Pairing of 26 active electrons in Hückel levels of a truncated icosahedron: quasi-spin bounds

Above a frozen core, the model keeps four levels (h_u, t_1u, t_1g, h_g) at ε = 0, 0.76, 1, 1.92 (in model units), with room for Ω = 5, 3, 3, 5 time-reversed pairs. All 26 electrons are paired (seniority 0). With p_j pairs in level j, and S₊ = Σ S_j₊ creating a pair in any state,
H = 1.52 p₂ + 2 p₃ + 3.84 p₄ − G S₊S₋, G = 0.6.
Bound the lowest energy E in this sector.

Bounds are rounded outwards (lower ones down, upper ones up), and the terms that go into them to the safe side. Gaps come from the printed numbers, unless stated otherwise.

The levels are quasi-spins 5/2, 3/2, 3/2, 5/2, with S_j₊S_j₋ = p_j(Ω_j − p_j + 1). The Fermi sea p = (5, 3, 3, 2) gives E ≤ 18.24 − 0.6·(5·1 + 3·1 + 3·1 + 2·4) = 6.84. The total quasi-spin is ≤ 8, so its Casimir gives S₊S₋ ≤ 13·4 = 52 and E ≥ 18.24 − 0.6·52 = −12.96. The state φ that attains 52 fills each level to 13/16, and has energy (13/16)·29.76 − 31.2 ≤ −7.02.

Cauchy–Schwarz. Here the hole ordering S₊S₋ = S₋S₊ + 10 does better. With weights w = 0.278, 0.194, 0.205, 0.323 of sum 1, S₋S₊ ≤ Σ S_j₋S_j₊/w_j, so H ≥ Σ f_j(p_j) − 6 with convex f_j:
f₁ = −(0.6/0.278)(p + 1)(5 − p), increments −6.47, −2.16, 2.16, 6.47, 10.79
f₂ = 1.52 p − (0.6/0.194)(p + 1)(3 − p), increments −1.57, 4.61, 10.80
f₃ = 2 p − (0.6/0.205)(p + 1)(3 − p), increments −0.93, 4.93, 10.78
f₄ = 3.84 p − (0.6/0.323)(p + 1)(5 − p), increments −1.73, 1.98, 5.70, 9.41, 13.13
The 13 smallest increments end at 10.78 (next: 10.79) and give p = (4, 2, 3, 4), so E ≥ −10.792 − 6.239 + 6 + 6.072 − 6 ≥ −10.96.

Schur complement. The state φ draws 13 of 16 places without replacement, so its energy variance is (13·3/15)·[92.6592/16 − (29.76/16)²] ≤ 6.063. Orthogonal to φ the quasi-spin is ≤ 7, so S₊S₋ ≤ 12·3 and H ≥ 18.24 − 0.6·36 = −3.36. The lower root of (−7.02 − E)(−3.36 − E) = 6.063 gives E ≥ −8.26.

Two-level pieces. Write H as a sum of three pieces, each with one step of the spectrum and a share of G, so that E is at least the sum of their minima. With q pairs above level k, a piece is tridiagonal in q, for two quasi-spins that Perron–Frobenius makes maximal.
k | piece | quasi-spins | q | lowest ≥
1 | 1.52 q − 0.204 S₊S₋ | 5/2, 11/2 | 8 to 11 | 2.633
2 | 0.48 q − 0.078 S₊S₋ | 4, 4 | 5 to 8 | −1.054
3 | 1.84 q − 0.318 S₊S₋ | 11/2, 5/2 | 2 to 5 | −9.466
Piece 1 has diagonal (4.612, 6.54, 9.284, 12.844) and off-diagonal −0.204·(√135, √160, √99). Shifted by −2.633, its pivots are 1.98, 1.07, 0.417, 0.33 > 0.
Piece 2 has diagonal (0.216, 0.384, 0.864, 1.656) and off-diagonal −0.078·(12, 14, 12). Shifted by 1.054, its pivots are 1.27, 0.748, 0.324, 0.0072 > 0.
Piece 3 has diagonal (−2.362, −3.702, −3.77, −2.566) and off-diagonal −0.318·(√99, √160, √135). Shifted by 9.466, its pivots are 7.10, 4.35, 1.98, 0.0071 > 0.
Summing all three, E ≥ −7.887.

Barta. No off-diagonal element of H is positive, so E is at least the least local energy Hψ/ψ of any ψ > 0. With the amplitude Π x_j^p_j on each placement of the 13 pairs, Hψ/ψ = Σ 2ε_j p_j − G[13 + (Σ p_j/x_j)(Σ (Ω_j − p_j) x_j)]. For x = 1, 0.87, 0.829, 0.672, the five lowest of the 20 fillings p and the highest are
(5, 3, 3, 2): 18.24 − 0.6·(13 + 15.0433·2.016) ≥ −7.757
(2, 3, 3, 5): 29.76 − 0.6·(13 + 16.5076·3) ≥ −7.754
(5, 3, 0, 5): 23.76 − 0.6·(13 + 15.8888·2.487) ≥ −7.750
(5, 0, 3, 5): 25.2 − 0.6·(13 + 16.0593·2.61) ≥ −7.749
(5, 2, 1, 5): 24.24 − 0.6·(13 + 15.9456·2.528) ≥ −7.747
(3, 3, 3, 4): 25.92 − 0.6·(13 + 16.0195·2.672) ≥ −7.563
So E ≥ −7.757.

The projected BCS state (S₁₊ + 0.87 S₂₊ + 0.82 S₃₊ + 0.67 S₄₊)¹³|0⟩/13! has a squared norm of about 4.77, the t¹³ coefficient of (1 + t)⁵ (1 + 0.7569 t)³ (1 + 0.6724 t)³ (1 + 0.4489 t)⁵. It has ⟨p⟩ ≈ 4.35, 2.50, 2.45, 3.70 and, from unrounded values, Σ 2ε_j⟨p_j⟩ ≤ 22.90949 and ⟨S₊S₋⟩ ≥ 50.93993, so E ≤ 22.90949 − 0.6·50.93993 ≤ −7.6544. Barta's least and greatest local energies Hψ/ψ for a converged ψ > 0 (20 components, 10 ms) give −7.6549 ≤ E ≤ −7.6548, with ⟨p⟩ ≈ 4.35, 2.50, 2.45, 3.70. That upper bound is a gain of 14.4948 on the sea, of which this projected state misses 0.0028%.

The column G = 0.6 gives the gap from each lower bound above to −7.6548, as a share of that gain. The other two use their own gains, and retuned, unrounded bounds.
method | G = 0.15 | G = 0.6 | G = 2.4 | time
Casimir | 259% | 37% | 7.9% | <1 ms
Cauchy–Schwarz | 21% | 23% | 20% | 40 ms
Schur | 177% | 4.2% | 0.037% | <1 ms
two-level pieces | 30% | 1.6% | 0.083% | 30 ms
Barta | 16% | 0.71% | 0.033% | 20 ms